Sum-rule bounds on the polarizability of BCl

BCl has a bond of 1.72 Å, with z pointing from B to Cl. Ĥ is the Coulomb Hamiltonian of 8 electrons (14 more are frozen) in 8 orbitals: 6σ² 2π⁴ 7σ² of Hartree–Fock (RHF) in aug-cc-pVDZ, and the 4 virtual combinations spanning their coupled response to an electric field along z. Its rounded integrals define a finite-basis problem, not the continuum one. Energies are in Eh, with totals counted from E(RHF) = −484.139 Eh. The Fock levels are 6σ −0.672 (70% on Cl), 2π −0.524 (92% on Cl), 7σ −0.382 (88% on B), v₁ 0.120, v₂ 0.192 and v₃ 0.350. Percentages are uncertified weights of orbitals on atoms and, below, of vectors in excitations i → a of the RHF determinant (only the largest are listed).

ψ is the lowest of 492 ¹A₁ states (in C₂v). An excited state n, at ω above it, has strength s = |⟨n|Z|ψ⟩|², where Z sums the electrons' coordinates. Bound α_zz = 2Σs/ω in atomic units, from the sums m_k = Σsωᵏ, which are expectation values in ψ, and a sharp floor under ω. Bounds are rounded outwards. Widths are taken from the printed bounds; other table entries, intermediate steps and diagnostics use unrounded values.

Z takes ψ into 491 excited ¹A₁ states, as 43% 7σ → v₂, 38% 2π → v₁ and 8.2% 6σ → v₂. The lowest (90% 7σ → v₂) has ω ≥ Δ = 0.331. Both ψ and Δ come from an untimed diagonalization, and are then verified. The sums are m₀ = 8.22566, m₁ = 3.76968, m₂ = 1.89193 and m₃ = 1.06124. Putting every ω at Δ gives Unsöld's α_zz ≤ 2m₀/Δ = 16.451/0.331 ≈ 49.8. The mean is a₁ = m₁/m₀ = 0.45828, so by convexity α_zz ≥ 16.451/0.45828 ≈ 35.8. With the variance b₁² = m₂/m₀ − a₁² ≈ 0.01998, the worst case is a 2×2 matrix with elements a₁, b₁ and a* that has one level at Δ. That needs a* = 0.331 + 0.01998/(0.45828 − 0.331) ≈ 0.4880, so α_zz ≤ 16.451/(0.45828 − 0.01998/0.4880) ≈ 39.5. From m₃ the true element is a₂ ≈ 0.7233, and 16.451/(0.45828 − 0.01998/0.7233) ≈ 38 is a lower bound again. In general the sums through m_2k fix k Lanczos steps, and α_zz = 2m₀/(a₁ − b₁²/(a₂ − b₂²/…)). As the derivatives of 1/ω alternate in sign, this is too low when cut off after a_k (Gauss), and too high when closed by the a* that puts a pole at Δ (Radau):
k | a_k | b_k | a* | α_zz ≥ | ≤ | width/middle
1 | 0.4583 | 0.1414 | 0.4880 | 35.8 | 39.5 | 9.8%
2 | 0.7233 | 0.3889 | 0.9737 | 38.20 | 38.89 | 1.8%
3 | 1.582 | 0.5132 | 0.7640 | 38.57 | 38.71 | 0.36%
4 | 1.405 | 0.7589 | 1.229 | 38.637 | 38.676 | 0.10%
5 | 1.953 | 0.9447 | 1.564 | 38.656 | 38.670 | 0.036%
6 | 2.578 | 1.309 | 2.022 | 38.6628 | 38.6674 | 0.012%

The 6 steps take 2 ms. At k = 2, Gauss puts the rounded strengths 6.926 at 0.397 and 1.300 at 0.785, and Radau 3.903 at 0.331, 4.233 at 0.558 and 0.090 at 1.266. The uncertified spectrum's main lines are 2.64 at 0.332 (90% 7σ → v₂), 3.23 at 0.419 (71% 2π → v₁) and 1.46 at 0.621 (46% 6σ → v₂). Radau's pole at Δ gives 61% of its bound, and the real level 41% of α_zz. The upper side has 32% of the unrounded slack. The oscillator strengths sum to 2m₁ = 7.54, against 8 active electrons.

For comparison, coupled Hartree–Fock with all electrons and all of aug-cc-pVDZ gives α_zz = 36.6 (uncertified). At a frequency ν < 0.331, 2/ω becomes 1/(ω − ν) + 1/(ω + ν). At k = 6, the ν² coefficient of α_zz lies in [250.41, 251.11], and α_zz(ν) in:
ν | k = 1 | k = 2 | k = 6
0.099 | [37.6, 42.5] | [40.5, 41.7] | [41.308, 41.324]
0.2 | [44.3, 56.7] | [50.2, 54.7] | [52.98, 53.17]
0.3 | [62.8, 169.5] | [85.1, 153.6] | [115, 131]

Changing B–Cl from 1.72 Å, with new orbitals:
B–Cl | Δ | m₀ | a₁ | b₁ | α_zz at k = 1 | at k = 6
1.50 Å | 0.330 | 7.537 | 0.4875 | 0.165 | [30.9, 34.8] | [34.1632, 34.1668]
2.00 Å | 0.311 | 9.090 | 0.4129 | 0.135 | [44.0, 48.4] | [47.0839, 47.0905]

So α_zz rises at each step from 1.50 Å to 2.00 Å.